Handy–Bessis bounds for the potential −3/r − 0.1r + r² (two dimensions, ℓ = 2)

A particle in two dimensions has H = p² + V(r), with V = −3/r − 0.1r + r² and ħ = 2m = 1. Its angular momentum is ℓ = 2. Bound the lowest level of this sector, E₀.

Bounds, including derived ones, are rounded outwards (lower ones down, upper ones up). Widths come from the printed numbers.

The reduced radial function u obeys −u″ + Uu = Eu, with U = 3.75r⁻² − 3r⁻¹ − 0.1r + r², and vanishes at the origin like r^(5/2). The lowest state has no node, so μₜ = ∫rᵗ Gu dr, with G = r^(5/2), are the moments of a positive measure. For a test function Gh, (H − E)Gh = GR with
  R = −h″ − 5r⁻¹h′ + (r² − 0.1r − 3r⁻¹ − E)h.
At E = E₀, ∫GRu dr = 0. Taking h = rᵗ gives
  μₜ₊₂ − 0.1μₜ₊₁ − Eμₜ − 3μₜ₋₁ − t(t + 4)μₜ₋₂ = 0
With μ₀ = 1, in terms of E, μ₁ and μ₋₁,
  μ₂ = E + 0.1μ₁ + 3μ₋₁
  μ₃ = 3 + 0.1E + 0.01μ₁ + Eμ₁ + 5.3μ₋₁
  μ₄ = 12.3 + 0.01E + E² + 3.001μ₁ + 0.2Eμ₁ + 0.53μ₋₁ + 3Eμ₋₁
  μ₅ = (12300 + 60010E + 2000E² + 216001μ₁ + 300Eμ₁ + 10000E²μ₁ + 90530μ₋₁ + 56000Eμ₋₁)/10000

Their Hankel matrix must be positive, also when weighted by r⁻¹. For instance,
  μ₂ − μ₁² = E + 0.1μ₁ + 3μ₋₁ − μ₁² ≥ 0
  μ₁μ₃ − μ₂² = −E² + 3μ₁ − 0.1Eμ₁ − 6Eμ₋₁ + Eμ₁² + 4.7μ₁μ₋₁ − 9μ₋₁² ≥ 0
Where that fails, some h has R > 0, which the integral above forbids at E₀. At E = 3.4,
  h = r⁴ − 14r³ + 74r² − 175r + 157
  h′ = 4r³ − 42r² + 148r − 175
  h″ = 12r² − 84r + 148
  R = r⁶ − 14.1r⁵ + 72r⁴ − 137.8r³ − 67.1r² + 651.3r − 896.8 + 404r⁻¹
R is positive for r > 0, with minimum 0.23 at r ≈ 2.53. As h > 0 too, the local energy E + R/h exceeds E, and E₀ > 3.4 (Barta).
At E = 3.85,
  h = r⁶ − 16r⁵ + 100r⁴ − 292r³ + 325.4r² + 161.4r − 470.1
  h′ = 6r⁵ − 80r⁴ + 400r³ − 876r² + 650.8r + 161.4
  h″ = 30r⁴ − 320r³ + 1200r² − 1752r + 650.8
  R = r⁸ − 16.1r⁷ + 97.75r⁶ − 243.4r⁵ − 42.4r⁴ + 1673.06r³ − 4063.03r² + 4581.42r − 2579.115 + 603.3r⁻¹
R is positive for r > 0, with minimum 0.18 at r ≈ 2.82. Here h changes sign at r ≈ 3.04. Kept only where h < 0, so that hR < 0, the test function is a trial state of energy below E, so E₀ < 3.85.
The table has the best bounds found as more moments are used, each with an exactly checked h. Diagonalization guides the search for E. The interval's width is relative to the first excitation energy in this sector, E₁ − E₀ ≈ 4.16.

moments up to | matrix size | E₀ | width | seconds
r² | 2 | none | — | 0.01
r⁴ | 3 | ≥ 2.0 | — | 0.04
r⁶ | 4 | [3.52, 6.0] | 0.60 | 0.04
r⁸ | 5 | [3.53, 3.83] | 0.072 | 0.04
r¹⁰ | 6 | [3.710, 3.774] | 0.015 | 0.05
r¹² | 7 | [3.7426, 3.751] | 0.0020 | 0.06
r¹⁴ | 8 | [3.7428, 3.74485] | 4.9×10⁻⁴ | 0.08
r¹⁶ | 9 | [3.74429, 3.74462] | 7.9×10⁻⁵ | 0.09
r²⁰ | 11 | [3.744445, 3.7444539] | 2.1×10⁻⁶ | 0.1
r²⁴ | 13 | [3.74445244, 3.74445257] | 3.1×10⁻⁸ | 0.2

With moments up to r⁸: without the matrix weighted by r⁻¹, only E₀ ≥ 3.0 is found. Any positive factor may multiply both the measure and the test function, which changes the recursion. With moments up to r⁸, and factors scaled to the diagonalized state's size:

factor | E₀ | width
exp(−0.8r) | [3.706, 3.84] | 0.032
exp(−2r) | [3.700, 3.752] | 0.013
exp(−5r) | [3.724, 4.06] | 0.081
exp(−0.2r²) | [3.732, 3.753] | 0.0050
exp(−0.6r²) | ≤ 3.74489 | —
exp(−1.5r²) | ≤ 4.19 | —

With the factor exp(−0.2r²),
  R = −h″ + (0.8r − 5r⁻¹)h′ + (0.84r² − 0.1r + 2.4 − 3r⁻¹ − E)h
  0.84μₜ₊₂ − 0.1μₜ₊₁ + [0.8(t + 3) − E]μₜ − 3μₜ₋₁ − t(t + 4)μₜ₋₂ = 0
At E = 3.73,
  h = r⁶ − 90r⁴ + 433r³ + 5r² − 3747r + 6219
  h′ = 6r⁵ − 360r³ + 1299r² + 10r − 3747
  h″ = 30r⁴ − 1080r² + 2598r + 10
  R = 0.84r⁸ − 0.1r⁷ − 72.13r⁶ + 369.72r⁵ − 267.4r⁴ − 2414.67r³ + 7181.01r² − 7743.99r + 2909.73 + 78r⁻¹
R is positive for r > 0, with minimum 0.15 at r ≈ 2.30. Also h > 0, so E₀ > 3.73.
At E = 3.85,
  h = r⁴ − 6r³ + 62r − 106
  h′ = 4r³ − 18r² + 62
  h″ = 12r² − 36r
  R = 0.84r⁶ − 5.14r⁵ + 2.35r⁴ + 43.38r³ − 109.24r² + 96.3r − 32.3 + 8r⁻¹
R is positive for r > 0, with minimum 0.40 at r ≈ 1.62. Here h changes sign at r ≈ 3.12, so E₀ < 3.85.

moments up to | E₀ with this factor | width | seconds
r² | none | — | 0.01
r⁴ | [3.48, 6.3] | 0.68 | 0.02
r⁶ | [3.64, 3.82] | 0.043 | 0.03
r⁸ | [3.732, 3.753] | 0.0050 | 0.05
r¹⁰ | [3.74424, 3.7460] | 4.2×10⁻⁴ | 0.05
r¹² | [3.74428, 3.744471] | 4.6×10⁻⁵ | 0.06
r¹⁴ | [3.744447, 3.744466] | 4.6×10⁻⁶ | 0.07
r¹⁶ | [3.7444519, 3.74445297] | 2.6×10⁻⁷ | 0.1

Together, these bounds put E₀ in [3.74445244, 3.74445257]. E₀ is concave in the coefficient of r in V, with slope ⟨r⟩. The same method gives E₀ ≥ 3.6987847 at −0.13 and E₀ ≥ 3.7900238 at −0.07. The chords to E₀ ≤ 3.74445257 at −0.1 put ⟨r⟩ in [1.5190, 1.5223], and diagonalization gives 1.5206.

Perturbation theory about the Coulomb potential −10/r, whose lowest state is r^(5/2) exp(−2r), multiplies that state by 1 + h₁ + h₂ + …, with
  h₁ = (672r − 99r² − 40r³)/480
  h₂ = (1606311r² − 507048r³ − 135876r⁴ + 37440r⁵ + 6400r⁶)/1843200
Its partial sums, of the terms as rounded, compare with the best bounds on E₀ as follows.

order | energy term | sum | (sum − nearer bound)/(E₁ − E₀)
0 and 1 | 4.075 | 4.075 | 0.079
2 | ≈ −0.658 | 3.417 | −0.079
3 | ≈ 1.339 | 4.756 | 0.24
4 | ≈ −6.711 | −1.955 | −1.4
5 | ≈ 47.861 | 45.906 | 10

Let E* be the lowest level for ℓ = 3. With test functions r^(7/2) exp(−0.2r²) h,
  R = −h″ + (0.8r − 7r⁻¹)h′ + (0.84r² − 0.1r + 3.2 − 3r⁻¹ − E)h
  0.84μₜ₊₂ − 0.1μₜ₊₁ + [0.8(t + 4) − E]μₜ − 3μₜ₋₁ − t(t + 6)μₜ₋₂ = 0
  μ₂ = (−160 + 50E + 5μ₁ + 150μ₋₁)/42
  μ₃ = (5500 + 250E − 8375μ₁ + 2100Eμ₁ + 15450μ₋₁)/1764
  μ₄ = (3051500 − 838750E + 105000E² + 172325μ₁ + 21000Eμ₁ − 1434750μ₋₁ + 315000Eμ₋₁)/74088
At E = 5.93,
  h = r⁴ − 20r³ + 160r² − 560r + 719.5
  h′ = 4r³ − 60r² + 320r − 560
  h″ = 12r² − 120r + 320
  R = 0.84r⁶ − 16.9r⁵ + 136.87r⁴ − 482.8r³ + 499.58r² + 1068.85r − 2844.235 + 1761.5r⁻¹
R is positive for r > 0, with minimum 1.8 at r ≈ 1.55. Also h > 0, so E* > 5.93.
At E = 6.3,
  h = r⁴ − 7.6r³ + 11r² + 38r − 90.7
  h′ = 4r³ − 22.8r² + 22r + 38
  h″ = 12r² − 45.6r + 22
  R = 0.84r⁶ − 6.484r⁵ + 10.1r⁴ + 33.14r³ − 113.688r² + 93.87r − 8.83 + 6.1r⁻¹
R is positive for r > 0, with minimum 0.18 at r ≈ 1.96. Here h changes sign at r ≈ 3.31, so E* < 6.3.
Moments up to r¹⁶ put E* in [6.1019998, 6.1020015], and E* − E₀ in [2.35754723, 2.35754906].